Moment hierarchy for the spin-1/2 anisotropic XY model on the J₁–J₂ triangular lattice, J = (1, 0.5), η = 0.25

Spins 1/2 with Pauli matrices X, Y, Z sit on the infinite J₁–J₂ triangular lattice. Its 2D cell has one site (A), and A(1,0) is A shifted by (1,0) cells. Each cell's six bonds form two symmetry classes:
class 1, J₁ = 1: A–A(1,0), A–A(0,1), A–A(1,−1) (first neighbours, making a connected net)
class 2, J₂ = 0.5: A–A(1,1), A–A(2,−1), A–A(1,−2) (second neighbours, making separate nets)
H = Σ J (XᵢXⱼ + η YᵢYⱼ) counts each bond once, with η = 0.25. Bound the ground-state energy per site, e.

Bounds and proved ranges are rounded outwards (lower ends down, upper ends up). Gaps and percentages come from the printed numbers.

Let x₁, x₂ be the means of ⟨XX⟩ over each class and y₁, y₂ those of ⟨YY⟩ over each class. Then e = 3x₁ + 1.5 x₂ + 0.75 y₁ + 0.375 y₂. One bond splits into blocks with ZZ = −1 and 1, with levels −1.25, 1.25, −0.75, 0.75 in class 1; −0.625, 0.625, −0.375, 0.375 in class 2. Term by term, e ≥ −3 × 1.25 − 3 × 0.625 = −5.6250.

Any state bounds e from above. These repeat a unit along the given cell vectors, perhaps with commuting or disjoint gates on top, so that interval arithmetic can evaluate them on the infinite lattice.
optimized unit | repeated by | e ≤
two unentangled spins | (1,0) (1,−2) | −1.5 + 10⁻⁶
two spins with 12 commuting gates exp(−iθSᶻSᶻ), one a bond, in local axes | (1,0) (1,−2) | −1.5197
one 16-site cluster | (4,−4) (1,3) | −1.5135
one 16-site cluster joined by three 4-site gates | (4,−4) (1,3) | −1.5177

The matrix ⟨P†Q⟩ over any list of operators is positive semidefinite in every state. A ground state averaged over symmetries keeps its energy, so entries can be equated under translations and 12 point operations, and many vanish or coincide by spin symmetries and time reversal. Optimizing over the remaining entries, or moments, is a semidefinite program, whose dual certificate is verified in interval arithmetic. The list is centred on A, with 1 included, and reach is the sum of an operator's sites' distances from the centre, in bonds. For example, with A, A(1,0), A(1,1), A(−1,0) as sites 0 to 3, the matrix's real part includes
P \ Q | X₀ | X₁ | X₂ | iZ₀Y₂ | iZ₀Y₃
X₀ | 1 | x₁ | x₂ | y₂ | y₁
X₁ | x₁ | 1 | x₁ | 0 | 0
X₂ | x₂ | x₁ | 1 | −⟨Z₀Z₂⟩ | 0
iZ₀Y₂ | y₂ | 0 | −⟨Z₀Z₂⟩ | 1 | ⟨Y₂Y₃⟩
iZ₀Y₃ | y₁ | 0 | 0 | ⟨Y₂Y₃⟩ | 1

rung | operators added (how many) | moments | e ≥ | relative gap to −1.5197 | uncertified x₁, x₂, y₁, y₂ | seconds
1 | X, Y, Z to reach 1 (39); H's own bond strings to reach 1 (24) | 18 | −1.6411 | 8.0% | −0.32, −0.32, −0.19, −0.19 | <0.1
2 | X, Y, Z to reach 4 (471); H's own bond strings to reach 3 (228) | 615 | −1.6411 | 8.0% | −0.32, −0.32, −0.19, −0.19 | 1
3 | other Pauli strings on bonds to reach 2 (294) | 1196 | −1.5247 | 0.33% | −0.33, −0.33, −0.05, −0.02 | 5
4 | X, Y, Z to reach 5 (723); H's own bond strings to reach 4 (384); other Pauli strings on bonds to reach 3 (798) | 2909 | −1.5244 | 0.31% | −0.33, −0.33, −0.05, −0.02 | 36

Starting from rung 3's −1.5247, each group of operators is either dropped or extended by one shell, and the extensions' gains were used to choose rung 4:
operators | e ≥ if dropped | next reach (how many) | moments | e ≥ if extended
X, Y, Z | −1.6157 | 5 (723) | 1286 | −1.5245
H's own bond strings | −1.5247 | 4 (384) | 1655 | −1.5247
other Pauli strings on bonds | −1.6411 | 3 (798) | 2334 | −1.5246
Dropping other Pauli strings on bonds costs most, 0.1164 or 2328% of that rung's gap.

Rung 4 raises the −5.6250 found by hand to −1.5244, with a separate certificate that isn't printed. So −1.5244 ≤ e ≤ −1.5197, which is 0.0197 to 0.0244 below the unentangled state's −1.5. Diagonalizing 16 sites with periods (4,−4) (1,3) gives an uncertified −1.5195, which the upper bound rules out for the infinite lattice. Minimizing and maximizing a mean under rung 3 and e ≤ −1.5197 bounds it too.
symmetry-averaged mean | rung 4, uncertified | best trial state | proved range
x₁ | −0.329 | −0.330 | −0.333 to −0.323
x₂ | −0.327 | −0.329 | −0.333 to −0.317
y₁ | −0.050 | −0.040 | not run
y₂ | −0.023 | −0.016 | −0.050 to 0.005
XX on A–A(2,0) (2 steps) | 0.979 | not run | 0.952 to 0.994
XX on A–A(2,1) (2 steps) | −0.325 | not run | −0.332 to −0.312
XX on A–A(3,1) (3 steps) | −0.326 | not run | −0.337 to −0.307
XX on A–A(4,0) (3 steps) | 0.976 | not run | not run
XX on A–A(5,0) (4 steps) | −0.325 | not run | not run

At other values of η, rung 3 and a state with commuting gates, its repeating unit and angles chosen afresh for each row, give these bounds, beside the rung's uncertified means:
η | e ≥ | e ≤ | relative gap | x₁ | x₂ | y₁ | y₂ | XX on A–A(2,0)
−0.35 | −1.8284 | −1.7699 | 3.3% | −0.12 | −0.07 | 0.86 | 0.84 | 0.12
−0.15 | −1.5127 | −1.5097 | 0.20% | −0.33 | −0.33 | 0.05 | 0.03 | 0.98
0.05 | −1.5012 | −1.5009 | 0.020% | −0.33 | −0.33 | −0.01 | −0.01 | 1.00
0.45 | −1.5742 | −1.5563 | 1.2% | −0.32 | −0.31 | −0.08 | −0.04 | 0.94
0.65 | −1.6491 | −1.6053 | 2.7% | −0.31 | −0.29 | −0.12 | −0.07 | 0.87
1.05 | −1.9383 | −1.7804 | 8.9% | −0.21 | −0.17 | −0.24 | −0.20 | 0.52